Gap between bands 1 and 2 of a Dirac cone in a hexagonal superlattice with plane group p3m1

In the infinite plane, H = σ·p + U + mσz with p = −i∇ and

U = 0.2 C₂
m = 0.2 + 0.3 C₁
C₁ = sin x − sin y − sin(x − y)
C₂ = sin 2x − sin 2y − sin(2x − 2y)

The coordinates are the phases of the reciprocal basis vectors b₁ and b₂, the second anticlockwise of the first, and energies are in units of ħ|b₁| times the cone's velocity. Reciprocal vectors G = (h, j) have integer entries, and |G|² = h² + hj + j². Number the bands in order as …, −1, 1, …, continuing from the bare cones. Bound Δ = min E₂(k) − max E₁(k).

Bounds, including those on ‖W‖ and |k| below, are rounded outwards (lower ones down, upper ones up). Percentages and bounds on Δ come from the printed numbers.

Subdivision bounds the two entries of W = U + mσz: −0.63 ≤ 0.2 + 0.3 C₁ + 0.2 C₂ ≤ 1.03 and −1.5 ≤ −0.2 − 0.3 C₁ + 0.2 C₂ ≤ 1.1. So ‖W‖ ≤ 1.5.

H has no lowest level, so a truncated matrix A gives no bound by itself. In the window |E| < 0.98, and for |k| ≤ 0.578, an omitted wave keeps a margin d = |G| − 0.578 − 1.5 − 0.98. If every d is positive, the omitted block of H − E has an inverse between ±1/d, even while W is being switched on. So by the Schur complement, with N states kept, bands 1 and 2 lie between levels N/2 + 1 and N/2 + 2 of A − R and the same levels of A + R, where R = Σ W|p⟩⟨p|W/d over the omitted states. A bound counts only if it falls inside the window. Where a coarse search puts the edges:

states | least d | E₁ at K, in A | certified | E₂ at K, in A | certified
14 | (√3 − 0.578) − 2.48 ≈ −1.33 | 0.4398 | no bound | 0.5407 | no bound
38 | (√7 − 0.578) − 2.48 ≈ −0.41 | 0.4304 | no bound | 0.5526 | no bound
86 | (√13 − 0.578) − 2.48 ≈ 0.55 | 0.4234 | [0.4224, 0.4243] | 0.5461 | [0.5451, 0.5470]
170 | (√25 − 0.578) − 2.48 ≈ 1.94 | 0.42325 | [0.42324, 0.42327] | 0.54593 | [0.54591, 0.54594]

In A, E₁ is too high with 14, 38 or 86 states, and E₂ is too low with 14 states and too high with 38 or 86 states. The lattice's symmetries, with the spin turned to match and time reversed for each reflection, leave 1/6 of the zone, a triangle with corners Γ = (0, 0), K′ = (2/3, −1/3) and K = (1/3, 1/3).

k | bare cones | E₁ | E₂
Γ | 0, 1.00 | [0.149, 0.150] | [0.847, 0.848]
(1/2, 0) | 0.50, 0.50 | [0.372, 0.373] | [0.611, 0.612]
K | 0.58, 0.58 | [0.423, 0.424] | [0.545, 0.546]
K′ | 0.58, 0.58 | [0.390, 0.391] | [0.697, 0.698]

A is affine in k. On a triangle, the top Ritz value of A + R in the centre's states up to band 1 is convex, and so greatest at a corner. Six triangles give E₁ ≤ 0.470:

corners | top Ritz value there
Γ, (1/3, −1/6), (1/6, 1/6) | 0.154, 0.289, 0.290
(1/6, 1/6), (1/3, −1/6), (1/3, 1/12) | 0.288, 0.287, 0.346
(1/6, 1/6), (1/3, 1/12), K | 0.297, 0.345, 0.470
(1/3, −1/6), (1/2, 0), (1/3, 1/12) | 0.295, 0.404, 0.343
(1/3, −1/6), K′, (1/2, 0) | 0.316, 0.427, 0.393
(1/3, 1/12), (1/2, 0), K | 0.357, 0.383, 0.455

For E₂, add to A − R a large multiple of the projector on the centre's states up to band 1. By its rank, the least eigenvalue is still at most the level that bounds E₂. That is concave, and so least at a corner. Six triangles give E₂ ≥ 0.502:

corners | least eigenvalue there
Γ, (1/3, −1/6), (1/6, 1/6) | 0.839, 0.720, 0.679
(1/6, 1/6), (1/3, −1/6), (1/3, 1/12) | 0.678, 0.722, 0.627
(1/6, 1/6), (1/3, 1/12), K | 0.674, 0.626, 0.502
(1/3, −1/6), (1/2, 0), (1/3, 1/12) | 0.718, 0.581, 0.628
(1/3, −1/6), K′, (1/2, 0) | 0.697, 0.659, 0.588
(1/3, 1/12), (1/2, 0), K | 0.617, 0.595, 0.510

Conversely, E₁ ≥ 0.42324 at K and E₂ ≤ 0.54594 there too, so Δ ≤ 0.12270. The slack is the distance to that, as a share of its size. Now bisect the worst cell repeatedly, each half keeping its parent's bound if that is better.

triangles | max E₁ ≤ | min E₂ ≥ | Δ ≥ | slack | time
6 + 6 | 0.470 | 0.502 | 0.032 | 74% | 1.2 s
24 + 24 | 0.42361 | 0.54572 | 0.12211 | 0.48% | 4.9 s
100 + 24 | 0.42327 | 0.54572 | 0.12245 | 0.20% | 12 s

So 0.12245 ≤ Δ ≤ 0.12270. Discarding the cells whose bounds rule them out puts the maximum within 0.0046 of K and the minimum within 0.016 of K, up to symmetry.